Which solvable potential comes closest to the cubic soft-core Coulomb potential?

In the continuum in three dimensions, H = −½∇² + V(r) in atomic units, with V(r) = −1/(r³ + 8)^(1/3). With n radial nodes, bound the levels (n = 0, ℓ = 3), (n = 0, ℓ = 4), (n = 3, ℓ = 0) and (n = 2, ℓ = 3) by pointwise comparison with solvable potentials. Errors, in brackets, are relative to the binding energy.

Bounds are rounded outwards (lower ones down, upper ones up). Errors and the gap come from the printed numbers.

Let U be V plus the centrifugal term. If U − W ≥ c everywhere, min–max puts each level above c plus W's level, and U − W ≤ c puts it below. Each c is proved in interval arithmetic, for rounded parameters. Only some of the forms tried are listed. On each side the last is the best, leaving aside any that barely improves on a simpler one or whose fitted range far exceeds the state's radius. Errors are measured from the middle of the node count's interval.

For n = 0, ℓ = 3, U = −1/(r³ + 8)^(1/3) + 6/r², and a validated node count gives −0.0311546 < E < −0.0311545.
- The Coulomb form, W = ½[s(s − 1)/r² − b/r], has the level ½[−b²/(2n + 2s)²]. With s = 4 and b = 1.99: W = 6/r² − 0.995/r and U − W ≥ −0.0002916, tightest at r ≈ 13. Adding ½[−(1.99/8)²] ≈ −0.0309383 gives E ≥ −0.031230 (0.24%).
- From below, the search found no gain from moving s away from 4 in the Coulomb form.
- The oscillator form, W = ½[s(s − 1)/r² + b²r²], has the level ½[b(4n + 2s + 1)]. With s = 4 and b = 0.011: W = 6/r² + 0.0000605r² and U − W ≤ −0.07417, tightest at r ≈ 20. Adding ½[0.011·9] ≈ 0.04950 gives E ≤ −0.0246 (21%).
- Kratzer, with s = 4.17 and b = 2.14: W = 6.60945/r² − 1.07/r and U − W ≤ 0.002041, tightest at r ≈ 17. Adding ½[−(2.14/8.34)²] ≈ −0.032920 gives E ≤ −0.03087 (0.91%).
The gap is 1.2%. This is how far the two best curves lie from U:
r | 8 | 12 | 17 | 24 | 32
probability inside r | 2% | 15% | 47% | 84% | 98%
Coulomb, below | 0.000311 | 0.000003 | 0.000029 | 0.000091 | 0.000138
Kratzer, above | 0.002169 | 0.000312 | 3×10⁻⁷ | 0.000174 | 0.000446

For n = 0, ℓ = 4, U = −1/(r³ + 8)^(1/3) + 10/r², and a validated node count gives −0.0199866 < E < −0.0199865.
- Coulomb, with s = 5 and b = 2: W = 10/r² − 1/r and U − W ≥ 0, tightest at r = ∞. Adding ½[−(2/10)²] ≈ −0.0200000 gives E ≥ −0.020000 (0.067%).
- Oscillator, with s = 5 and b = 0.0061: W = 10/r² + 0.000018605r² and U − W ≤ −0.05007, tightest at r ≈ 30. Adding ½[0.0061·11] ≈ 0.03355 gives E ≤ −0.0165 (17%).
- Kratzer, with s = 5.13 and b = 2.09: W = 10.59345/r² − 1.045/r and U − W ≤ 0.0008588, tightest at r ≈ 26. Adding ½[−(2.09/10.26)²] ≈ −0.0207476 gives E ≤ −0.019888 (0.49%).

For n = 3, ℓ = 0, U = −1/(r³ + 8)^(1/3), and a validated node count gives −0.02523 < E < −0.02522.
- Coulomb, with s = 1 and b = 1.99: W = −0.995/r and U − W ≥ −0.0003, tightest at r ≈ 13. Adding ½[−(1.99/8)²] ≈ −0.03094 gives E ≥ −0.0313 (24%).
- Oscillator, with s = 1 and b = 0.00235: W = 0.00000276125r² and U − W ≤ −0.02651, tightest at r ≈ 56. Adding ½[0.00235·15] ≈ 0.01763 gives E ≤ −0.0088 (65%).
- Kratzer, with s = 1.69 and b = 2.09: W = 0.58305/r² − 1.045/r and U − W ≤ 0.00088, tightest at r ≈ 25. Adding ½[−(2.09/9.38)²] ≈ −0.02482 gives E ≤ −0.0239 (5.3%).

For n = 2, ℓ = 3, U = −1/(r³ + 8)^(1/3) + 6/r², and a validated node count gives −0.0138559 < E < −0.0138558.
- Coulomb, with s = 4 and b = 2: W = 6/r² − 1/r and U − W ≥ 0, tightest at r = ∞. Adding ½[−(2/12)²] ≈ −0.0138889 gives E ≥ −0.013889 (0.24%).
- Oscillator, with s = 4 and b = 0.00166: W = 6/r² + 0.0000013778r² and U − W ≤ −0.02102, tightest at r ≈ 71. Adding ½[0.00166·17] ≈ 0.01411 gives E ≤ −0.0069 (50%).
- Kratzer, with s = 4.16 and b = 2.06: W = 6.5728/r² − 1.03/r and U − W ≤ 0.000395, tightest at r ≈ 38. Adding ½[−(2.06/12.32)²] ≈ −0.013979 gives E ≤ −0.01358 (2.0%).

By these comparisons, the step from (n = 0, ℓ = 3) up to (n = 3, ℓ = 0) is between −0.0005 and 0.0074, which leaves their order open.